Casimir bounds for Ni₁₀ as a 10-site fragment of the triangular lattice

All 10 sites are Ni²⁺ (s = 1). H = Σ J Sᵢ·Sⱼ over 13 bonds (model values, cm⁻¹):
J = 12 on 2–3, 3–4, 3–5, 4–6, 5–6, 5–7, 6–8, 7–8, 7–9
J = −8 on 1–2, 3–6, 6–7, 9–10
Bound E₀, the lowest of its 59,049 energies, by splitting H into solvable pieces.

Bounds are rounded outwards (lower ones down, upper ones up). Gaps, the slack and its shares come from the printed numbers.

If H is a sum of pieces, E₀ is at least the sum of their lowest eigenvalues. S(A) sums the spins on the sites A, so S(A)² = Σ s(s+1) + 2Σ Sᵢ·Sⱼ. Two such spins of sizes a and b, coupled to c (written a ⊗ b → c), have S(A)·S(B) = [c(c+1) − a(a+1) − b(b+1)]/2. Images are under (1 10)(2 9)(3 7)(4 8).

Minimizing each bond, E₀ ≥ −4×8×1×1 − 9×12×1×(1 + 1) = −248. That would need S₃·S(2,4,5) = −3×2 = −6, below its minimum −4.

A star is a site with some of its neighbours. A linear program shares the couplings among stars:
  12 S₃·S(2,4,5) ≥ −12×1×(3 + 1) = −48; likewise S₇·S(5,8,9)
  12 S₆·S(4,5,8) ≥ −12×1×(3 + 1) = −48
  −8 S₁·S₂ ≥ −8×1×1 = −8; likewise S₉·S₁₀
  −8 S₃·S₆ ≥ −8×1×1 = −8; likewise S₆·S₇
So E₀ ≥ −2×48 − 48 − 2×8 − 2×8 = −176. Triangles such as S(3,4,6)² gain nothing. Bicliques such as S(3,6)·S(4,5) gain nothing.

Any state's mean energy bounds E₀ from above. A collinear state with 3, 6, 7 down satisfies every bond and gives −9×12 − 4×8 = −140. In a coupled state Sᵢ acts as gᵢS(A) (projection theorem), with g = 1 at first. Joining A to B adds the energy K times the product S(A)·S(B), where K = Σ J gᵢgⱼ over the bonds between them:
  Align S(1,10) to 2: g = 1/2.
  Align S(2,4,5) to 3: g = 1/3.
  S(2,4,5) with S₃, 3 ⊗ 1 → 2: product (6 − 12 − 2)/2 = −4, K = 3×12×(1/3) = 12, energy −48; g scales by (12 − 4)/6 = 4/3 and −1/3.
  S(2,3,4,5) with S₈, 2 ⊗ 1 → 3: product (12 − 6 − 2)/2 = 2, K = 0, energy 0; g scales by (6 + 2)/12 = 2/3 and 1/3.
  S(2,3,4,5,8) with S₆, 3 ⊗ 1 → 2: product (6 − 12 − 2)/2 = −4, K = −8×(−2/9) + 2×12×(8/27) + 12×(1/3) = 116/9, energy −464/9; g scales by (12 − 4)/6 = 4/3 and −1/3.
  S(2…6,8) with S₉, 2 ⊗ 1 → 3: product (12 − 6 − 2)/2 = 2, K = 0, energy 0; g scales by (6 + 2)/12 = 2/3 and 1/3.
  S(2…6,8,9) with S₇, 3 ⊗ 1 → 2: product (6 − 12 − 2)/2 = −4, K = 12×(64/243) − 8×(−2/9) + 12×(8/27) + 12×(1/3) = 1012/81, energy −4048/81; g scales by (12 − 4)/6 = 4/3 and −1/3.
  S(1,10) with S(2…9), 2 ⊗ 2 → 4: product (20 − 6 − 6)/2 = 4, K = −8×(256/729)×(1/2) − 8×(4/9)×(1/2) = −2320/729, energy −9280/729.
So E₀ ≤ −48 − 464/9 − 4048/81 − 9280/729 < −162.26, with S = 4.

method | certified E₀ | relative gap to −168.96
13 bonds | ≥ −248.00 | 47%
+ 56 stars | ≥ −176.00 | 4.2%
+ 4 triangles | ≥ −176.00 | 4.2%
+ 3 bicliques | ≥ −176.00 | 4.2%
+ mixtures of S(A)², S(B)², S(A)·S(B) (0.5 s) | ≥ −176.00 | 4.2%
SDP, ⟨O†O⟩ ≥ 0 for O linear in the spins (25 moments, <0.1 s) | ≥ −280.01 | 66%
SDP, O quadratic (560 moments, 0.3 s) | ≥ −169.79 | 0.49%
collinear | ≤ −140.00 | 17%
coupled | ≤ −162.26 | 4.0%
matrix-product state (49 multiplets kept, S = 4, 1 s) | ≤ −168.96 | 0

Uncertified ⟨Sᵢ·Sⱼ⟩, averaged over images, in the matrix-product state (coupled state in brackets): 0.939 (0.796) on 1–2, −1.278 (−1.333) on 2–3, −1.350 (−1.259) on 3–4, −1.229 (−1.193) on 3–5, 0.932 (0.889) on 3–6, −1.302 (−1.259) on 4–6, −1.268 (−1.185) on 5–6. The last split's slack, −168.96 + 176 = 7.04, divides among its pieces by how far their means in that state (from unrounded correlations) exceed their minima:
piece | mean | minimum | share with images
12 S₃·S(2,4,5) | −46.28 | −48 | 49%
12 S₆·S(4,5,8) | −46.47 | −48 | 22%
−8 S₃·S₆ | −7.45 | −8 | 16%
−8 S₁·S₂ | −7.51 | −8 | 14%
Rounding makes the shares total 101%.